A Delsarte–Yudin test of the 2-element subsets of 7 objects as a ground state of 1/(r² + 1) on S⁵

N = 21 classical particles lie on the unit sphere in ℝ⁶, and r is the chord between two. The energy E sums 1/(r² + 1) over all 210 pairs, and E₀ is its minimum. The candidate is the vectors in ℝ⁷ with 2 entries 5 and 5 entries −2, normalized, in the hyperplane of zero sum.

Bounds are rounded outwards (lower ones down, upper ones up). Unlike other decimals, differences from a bound (also as percentages) use its printed value.

Each has squared length 70. Moving j of the positive entries, in C(2, j) C(5, j) ways, lowers the dot product by 49j, so the inner product of the unit vectors is 1 − (7/10)j.

With t = x·y = 1 − r²/2, a pair has f(t) = 1/(3 − 2t). The zonal polynomials of S⁵ are P₁ = t, P₂ = (6t² − 1)/5, P₃ = (8t³ − 3t)/5, P₄ = (80t⁴ − 48t² + 3)/35, … Decimals are calculated from unrounded values, and then rounded.
t | partners n | f | P₂ | P₃ | P₄
−2/5 | 10 | 5/19 | −1/125 | 86/625 | −47/625
3/10 | 10 | 5/12 | −23/250 | −171/1250 | −12/625
So E/N = ½ Σ n f = 775/228. The candidate's structure factors S_k = 1 + Σ n P_k are S₁ = 0, S₂ = 0, S₃ = 126/125, S₄ = 7/125, so it's a 2-design. Any configuration's S_k are sums of squares, and for h = Σ c_k P_k,
2E/N = 21c₀ − h(1) + Σ n (f − h) + Σ_(k≥1) c_k S_k.
A bound needs h ≤ f and c₁, c₂, … ≥ 0.

Interpolating f at its own −2/5, −2/5, 3/10, 3/10 gives Newton coefficients 5/19, 50/361, 125/1083, 625/6498, and h = 28045/77976 + (13475/51984) P₁ + (10625/77976) P₂ + (3125/51984) P₃. It proves E₀/N ≥ 3.3688, and misses the candidate by (c₃S₃)/2 ≈ 0.0303.

In an ideal 3-design, the 20 partners would have Σt = −1, Σt² = 5/2, Σt³ = −1. Gauss quadrature puts them at the roots of 28t² + 10t − 3, that is at −0.5514, 0.1943, with weights 6.55, 13.45. Let h touch f nearby. The divided differences of f at −3/5, −3/5, 1/5, 1/5 are
order 0: 5/21, 5/21, 5/13, 5/13
order 1: 50/441, 50/273, 50/169
order 2: 500/5733, 500/3549
order 3: 5000/74529
Newton's products expand as
t + 3/5 = 3/5 + P₁
(t + 3/5)² = 79/150 + (6/5) P₁ + (5/6) P₂
(t + 3/5)²(t − 1/5) = 71/750 + (99/200) P₁ + (5/6) P₂ + (5/8) P₃
So h = 80135/223587 + (2675/10647) P₁ + (28750/223587) P₂ + (3125/74529) P₃. The slack f − h = (5000/74529)(t + 3/5)²(t − 1/5)²/(3/2 − t) is nonnegative on [−1, 1). Hence E₀/N ≥ (21c₀ − h(1))/2 = (21 × 80135/223587 − 58145/74529)/2, and
3.3731 ≤ E₀/N ≤ 3.3992.

These bounds differ by 0.0261, which is 11% of the 0.235 saved over random positions. Of the slack, 9.8% comes from t = −2/5, 8.7% from t = 3/10 and 81.5% from S₃. The candidate is not a ground state: numerical descent reaches a verified E/N ≤ 3.3753, which is below the candidate's E/N by 0.0238, or 91% of the gap. So 3.3731 ≤ E₀/N ≤ 3.3753.

Lower degrees give 3.22 (degree 1, contacts at −0.05) and 3.337 (degree 2, contacts at −1, 0.079).